An electron and two charges in a hard spheroid

Let r₁ and r₂ be the distances from z = −0.25 and z = 0.25 on the axis. An electron is kept to r₁ + r₂ < 2.5, with ψ = 0 on the boundary and H = −½∇² + 1/r₁ − 1/r₂, in effective atomic units. Enclose E, the lowest level with L_z = 0, in the 3D continuum.

Bounds are rounded outwards (lower ones down, upper ones up), as are the least and greatest ratios before they are added. Gaps come from the printed numbers.

Removing the wall and the repulsion gives E ≥ −1/2.

With ξ, η = (r₁ ± r₂)/0.5 and ψ = f(ξ)g(η), 2r₁r₂(H − ε)ψ/ψ = α(ξ) + β(η), where
  αf = (1 − ξ²)f″ − 2ξf′ − 0.125εξ²f,
  βg = (η² − 1)g″ + 2ηg′ + (0.125εη² − η)g.
For positive f and g that vanish at the wall, min α + min β ≥ 0 proves E ≥ ε, and max α + max β ≤ 0 proves E ≤ ε, since (H − ε)ψ/ψ then has one sign (Barta). Put ξ = 1 + 4t in f and η = 1 − 2t in g, with derivatives in t from now on. When a quotient's numerator and denominator are expanded in t^j(1 − t)^(n − j), it is a weighted mean of the ratios of their coefficients.

At ε = 2.8:
  αf = −(½t + t²)f″ − (0.5 + 2t)f′ − (0.35 + 2.8t + 5.6t²)f, and a finite α needs f″(1) = −(5/3)f′(1),
  f = (1 − t)(8 + t − 2t² − 2t³ + t⁴) = 8 − 7t − 3t² + 3t⁴ − t⁵,
  α = (0.7 + 0.75t − 5.4t² + 18.2t³ − 13.55t⁴ + 8.4t⁵ − 5.6t⁶)/(8 + t − 2t² − 2t³ + t⁴),
  with ratios 0.7/8 ≈ 0.088, 4.95/49 ≈ 0.101, 8.85/123 ≈ 0.072, 18.1/160 ≈ 0.113, 26.65/113 ≈ 0.236, 22.25/41 ≈ 0.543, 3.5/6 ≈ 0.583.
  βg = −(t − t²)g″ − (1 − 2t)g′ − (0.65 − 0.6t − 1.4t²)g,
  g = 15 − 9t − t² + t³,
  β = (−0.75 + 0.85t + 1.25t² − 1.85t³ − 0.8t⁴ + 1.4t⁵)/(15 − 9t − t² + t³),
  with ratios −0.75/15 ≈ −0.050, −2.9/66 ≈ −0.044, −2.85/113 ≈ −0.025, −0.5/94 ≈ −0.005, −1.1/38 ≈ −0.029, 0.1/6 ≈ 0.017.
Since 0.07 − 0.05 > 0, E ≥ 2.8.

At ε = 3.1:
  αf = −(½t + t²)f″ − (0.5 + 2t)f′ − (0.3875 + 3.1t + 6.2t²)f,
  f = (1 − t)(38 + 11t − 17t² − 6t³ + 4t⁴) = 38 − 27t − 28t² + 11t³ + 10t⁴ − 4t⁵,
  α = (−1.225 + 1.4375t − 21.1125t² + 16.825t³ + 2.45t⁴ + 24.8t⁵ − 24.8t⁶)/(38 + 11t − 17t² − 6t³ + 4t⁴),
  with ratios −1.225/38 ≈ −0.032, −5.9125/239 ≈ −0.025, −32.3/608 ≈ −0.053, −77.75/796 ≈ −0.098, −77.75/564 ≈ −0.138, −4.4375/205 ≈ −0.022, −1.625/30 ≈ −0.054.
  βg = −(t − t²)g″ − (1 − 2t)g′ − (0.6125 − 0.45t − 1.55t²)g,
  g = 13 − 8t − t² + t³,
  β = (0.0375 − 1.25t + 2.1625t² − 1.4625t³ − 1.1t⁴ + 1.55t⁵)/(13 − 8t − t² + t³),
  with ratios 0.0375/13 ≈ 0.003, −1.0625/57 ≈ −0.019, −2.4625/97 ≈ −0.025, −2.1/80 ≈ −0.026, −2.35/32 ≈ −0.073, −0.0625/5 ≈ −0.013.
Since −0.02 + 0.01 < 0, E ≤ 3.1.

Polynomials fitted to flatten α and β do better, and are checked exactly. Numerical solutions guide the fits and each ε. The ranges are taken at ε ≈ E, and gaps are relative to the rise 3.47 above the free level for charge 1. Degree 2 gave no enclosure.
degree | range of α | range of β | lower | upper | relative gap | seconds
3 | 0.77 | 0.0051 | 2.1 | 4.9 | 0.81 | 0.2
4 | 0.15 | 5.1e-4 | 2.77 | 3.11 | 0.098 | 0.2
6 | 0.0010 | 1.2e-6 | 2.9669 | 2.9691 | 6.3e-4 | 0.09
8 | 2.9e-4 | 1.5e-9 | 2.96786 | 2.96844 | 1.7e-4 | 0.1
11 | 7.6e-6 | 9.2e-14 | 2.968158 | 2.968174 | 4.6e-6 | 0.1
15 | 5.4e-8 | 3.0e-16 | 2.96816585 | 2.96816597 | 3.5e-8 | 0.1
α and β approach the separation constants 0.02477 and −0.02477 (uncertified).

Scaling the wall and both foci together:
focus's z | lower | upper
0.175 | 6.34375 | 6.34376
0.225 | 3.72854 | 3.72855
0.25 | 2.96816 | 2.96817
0.35 | 1.38278 | 1.38279